Order of two Bloch levels at M in a hexagonal lattice with space group P31c

A particle in the infinite continuum has H = −∇² + V, with

V = 0.2 C₁ + 0.2 C₂ + 0.1 C₃
C₁ = [sin x − sin y − sin(x − y)] sin z
C₂ = [cos x + cos y + cos(x − y)] sin 2z
C₃ = sin(2x − y) − sin(x − 2y) − sin(x + y)

The coordinates are the phases bᵢ·r of the cell's reciprocal basis, so ∇² = ∂x² + ∂x∂y + ∂y² + 0.25∂z², with energies in units of ħ²b₁²/2m. Reciprocal vectors G = (h, j, l) have integer entries, and |G|² = h² + hj + j² + 0.25l².

At Bloch vector k = (1/2, 0, 0), sector A is odd under (x, y, z) → (−x, −x + y, z + π). Sector B is even under (−x, −x + y, z + π). Bound their lowest levels, E_A and E_B, and Δ = E_B − E_A.

Bounds are rounded outwards (lower ones down, upper ones up), and each term in a sum's upper bound is rounded up. Percentages and bounds on Δ come from the printed numbers.

Term by term V ≥ −(0.2×3 + 0.2×3 + 0.1×3) = −1.5, and subdividing the cell proves V ≥ v = −0.711.

Sector A has symmetrized waves of kinetic energy 0.25, 0.5, 0.5, …, of which 14 are needed.

function | kinetic energy t | mean square
f₁ = sin(x/2) | 0.25 | 1/2
f₂ = cos(x/2) sin z | 0.5 | 1/4
f₃ = sin(x/2 − y + z) | 1 | 1/2
f₄ = sin(x/2 − y − z) | 1 | 1/2
f₅ = sin(x/2) sin 2z | 1.25 | 1/4
f₆ = cos(3x/2 − y) − cos(x/2 + y) | 1.75 | 1
f₇ = sin(3x/2 − y + z) − sin(x/2 + y − z) | 2 | 1
f₈ = sin(3x/2 − y − z) − sin(x/2 + y + z) | 2 | 1
f₉ = cos(3x/2) sin z | 2.5 | 1/4
f₁₀ = cos(3x/2 − y + 2z) − cos(x/2 + y − 2z) | 2.75 | 1
f₁₁ = cos(3x/2 − y − 2z) − cos(x/2 + y + 2z) | 2.75 | 1
f₁₂ = sin(3x/2) sin 2z | 3.25 | 1/4
f₁₃ = cos(3x/2 − 2y) − cos(x/2 − 2y) | 3.25 | 1
f₁₄ = cos(5x/2 − y) − cos(3x/2 + y) | 4.75 | 1

C₁f₁ = (1/2) f₂ − (1/2) f₃ + (1/2) f₄ + (1/4) f₇ − (1/4) f₈ − (1/2) f₉
C₂f₁ = −(1/2) f₅ − (1/4) f₁₀ + (1/4) f₁₁ + (1/2) f₁₂
C₃f₁ = (1/2) f₆ + (1/2) f₁₃ − (1/2) f₁₄
Vf₁ = 0.1 f₂ − 0.1 f₃ + 0.1 f₄ − 0.1 f₅ + 0.05 f₆ + 0.05 f₇ − 0.05 f₈ − 0.1 f₉ − 0.05 f₁₀ + 0.05 f₁₁ + 0.1 f₁₂ + 0.05 f₁₃ − 0.05 f₁₄

So f₁ has energy θ = 0.25, and squared couplings (after normalization) w₂ = 0.1²/2 = 0.005, w₃ = 0.1² = 0.01, w₄ = 0.1² = 0.01, w₅ = 0.1²/2 = 0.005, w₆ = 0.05²×2 = 0.005, w₇ = 0.05²×2 = 0.005, w₈ = 0.05²×2 = 0.005, w₉ = 0.1²/2 = 0.005, w₁₀ = 0.05²×2 = 0.005, w₁₁ = 0.05²×2 = 0.005, w₁₂ = 0.1²/2 = 0.005, w₁₃ = 0.05²×2 = 0.005 and w₁₄ = 0.05²×2 = 0.005. W = V − v is nonnegative with mean 0.711 in f₁, so Cauchy–Schwarz gives W ≥ |Wf₁⟩⟨Wf₁|/⟨f₁, Wf₁⟩ (Aronszajn). This rank-one term lifts the lowest level of −∇² + v from −0.461 to at least E, for any E between that and the next level, −0.211, at which Σ w/(t + v − E) ≤ 0.711²/(E + 0.461) − 0.711. At E = −0.22 the left side is 0.005/0.009 + 0.02/0.509 + 0.005/0.759 + 0.005/1.259 + 0.01/1.509 + 0.005/2.009 + 0.01/2.259 + 0.01/2.759 + 0.005/4.259 ≤ 0.556 + 0.040 + 0.007 + 0.004 + 0.007 + 0.003 + 0.005 + 0.004 + 0.002 = 0.628 and the right is at least 1.386, so E_A ≥ −0.22. V averages 0 in f₂, so f₁ + u f₂ has energy (0.25 + 0.1 u + 0.25 u²)/(1 + 0.5 u²), and u = −0.37 gives E_A ≤ 0.24.

Sector B starts at t = 0.25, 0.5, 0.5, …, of which 14 are needed.

function | t | mean square
g₁ = cos(x/2) | 0.25 | 1/2
g₂ = sin(x/2) sin z | 0.5 | 1/4
g₃ = cos(x/2) sin 2z | 1.25 | 1/4
g₄ = sin(3x/2 − y) − sin(x/2 + y) | 1.75 | 1
g₅ = sin(x/2 − y + 2z) | 1.75 | 1/2
g₆ = sin(x/2 − y − 2z) | 1.75 | 1/2
g₇ = cos(3x/2 − y + z) − cos(x/2 + y − z) | 2 | 1
g₈ = cos(3x/2 − y − z) − cos(x/2 + y + z) | 2 | 1
g₉ = sin(3x/2) sin z | 2.5 | 1/4
g₁₀ = sin(3x/2 − y + 2z) − sin(x/2 + y − 2z) | 2.75 | 1
g₁₁ = sin(3x/2 − y − 2z) − sin(x/2 + y + 2z) | 2.75 | 1
g₁₂ = cos(3x/2) sin 2z | 3.25 | 1/4
g₁₃ = sin(3x/2 − 2y) + sin(x/2 − 2y) | 3.25 | 1
g₁₄ = sin(5x/2 − y) − sin(3x/2 + y) | 4.75 | 1

C₁g₁ = (1/2) g₂ + (1/4) g₇ − (1/4) g₈ + (1/2) g₉
C₂g₁ = (1/2) g₃ + (1/2) g₅ − (1/2) g₆ + (1/4) g₁₀ − (1/4) g₁₁ + (1/2) g₁₂
C₃g₁ = (1/2) g₄ − (1/2) g₁₃ + (1/2) g₁₄
Vg₁ = 0.1 g₂ + 0.1 g₃ + 0.05 g₄ + 0.1 g₅ − 0.1 g₆ + 0.05 g₇ − 0.05 g₈ + 0.1 g₉ + 0.05 g₁₀ − 0.05 g₁₁ + 0.1 g₁₂ − 0.05 g₁₃ + 0.05 g₁₄

Here θ = 0.25, and w₂ = 0.1²/2 = 0.005, w₃ = 0.1²/2 = 0.005, w₄ = 0.05²×2 = 0.005, w₅ = 0.1² = 0.01, w₆ = 0.1² = 0.01, w₇ = 0.05²×2 = 0.005, w₈ = 0.05²×2 = 0.005, w₉ = 0.1²/2 = 0.005, w₁₀ = 0.05²×2 = 0.005, w₁₁ = 0.05²×2 = 0.005, w₁₂ = 0.1²/2 = 0.005, w₁₃ = 0.05²×2 = 0.005 and w₁₄ = 0.05²×2 = 0.005. Now W has mean 0.711, and E = −0.22 lies between −0.461 and −0.211. The sum is 0.005/0.009 + 0.005/0.759 + 0.025/1.259 + 0.01/1.509 + 0.005/2.009 + 0.01/2.259 + 0.01/2.759 + 0.005/4.259 ≤ 0.556 + 0.007 + 0.020 + 0.007 + 0.003 + 0.005 + 0.004 + 0.002 = 0.604, against 0.711²/0.241 − 0.711 ≥ 1.386, so E_B ≥ −0.22. V averages 0 in g₂, so g₁ + u g₂ has energy (0.25 + 0.1 u + 0.25 u²)/(1 + 0.5 u²), and u = −0.37 gives E_B ≤ 0.24.

So far −0.46 ≤ Δ ≤ 0.46, which leaves the order open. Now let P project on a sector's n functions of least kinetic energy, listed above or not. Ritz's upper bound ignores the rest. Schur's lower bound keeps the couplings to them, but lowers V to −0.711 among them. Aronszajn's lowers W = V + 0.711 ≥ 0 to WP(PWP)⁻¹PW, and also bounds the second level, which Temple's inequality needs.

sector | n | Ritz (upper) | Schur | Aronszajn | Temple | (upper − best lower)/splitting | time
A | 1 | 0.25 | −0.23 | −0.22 | no bound | 4403% | 4 ms
A | 3 | 0.24 | 0.08 | 0.10 | −3.00 | 1312% | 5 ms
A | 7 | 0.207 | 0.159 | 0.164 | −0.082 | 403% | 5 ms
A | 16 | 0.192 | 0.175 | 0.176 | 0.037 | 150% | 6 ms
A | 36 | 0.1811 | 0.1793 | 0.1793 | 0.1516 | 17% | 11 ms
A | 83 | 0.179601 | 0.179556 | 0.179557 | 0.178286 | 0.41% | 30 ms
A | 183 | 0.17956084 | 0.17956042 | 0.17956043 | 0.17953995 | 0.0038% | 0.1 s
B | 1 | 0.25 | −0.23 | −0.22 | no bound | 4403% | 4 ms
B | 3 | 0.24 | −0.01 | 0.02 | no bound | 2061% | 5 ms
B | 7 | 0.225 | 0.170 | 0.174 | −0.217 | 478% | 5 ms
B | 17 | 0.201 | 0.186 | 0.187 | 0.039 | 131% | 7 ms
B | 38 | 0.1917 | 0.1899 | 0.1900 | 0.1588 | 16% | 12 ms
B | 85 | 0.190273 | 0.190231 | 0.190231 | 0.188797 | 0.39% | 28 ms
B | 195 | 0.19023511 | 0.19023475 | 0.19023475 | 0.19021427 | 0.0034% | 0.1 s

Hence 0.01067391 ≤ Δ ≤ 0.01067468, and A is lower. Among all the levels at this k (uncertified), E_A is band 1 and E_B is band 2.

First-order perturbation theory gives Δ = 0, missing the splitting. Second order gives 0.25 − 0.005/0.25 − 0.02/0.75 − 0.005/1 − 0.005/1.5 − 0.01/1.75 − 0.005/2.25 − 0.01/2.5 − 0.01/3 − 0.005/4.5 ≈ 0.17862 for A, which is provably too low, by about 8.8% of |Δ|. For B it gives 0.25 − 0.005/0.25 − 0.005/1 − 0.025/1.5 − 0.01/1.75 − 0.005/2.25 − 0.01/2.5 − 0.01/3 − 0.005/4.5 ≈ 0.19195, which is provably too high, by about 16% of |Δ|.

Against E_A ≈ 0.1796, at n = 7 the Ritz value, 0.2068, is 0.0272 too high and the Schur bound, 0.1595, is 0.0201 too low. The omitted part of the state has mean kinetic energy 1.9 and mean potential −0.10 (uncertified), where the bound assumes −0.711. Giving every omitted function the least of their kinetic energies, 1.25, makes the Schur bound 0.0852, which multiplies its error by 4.7. Using the floor −1.5 instead makes the Schur bound −0.2740, which multiplies its error by 23.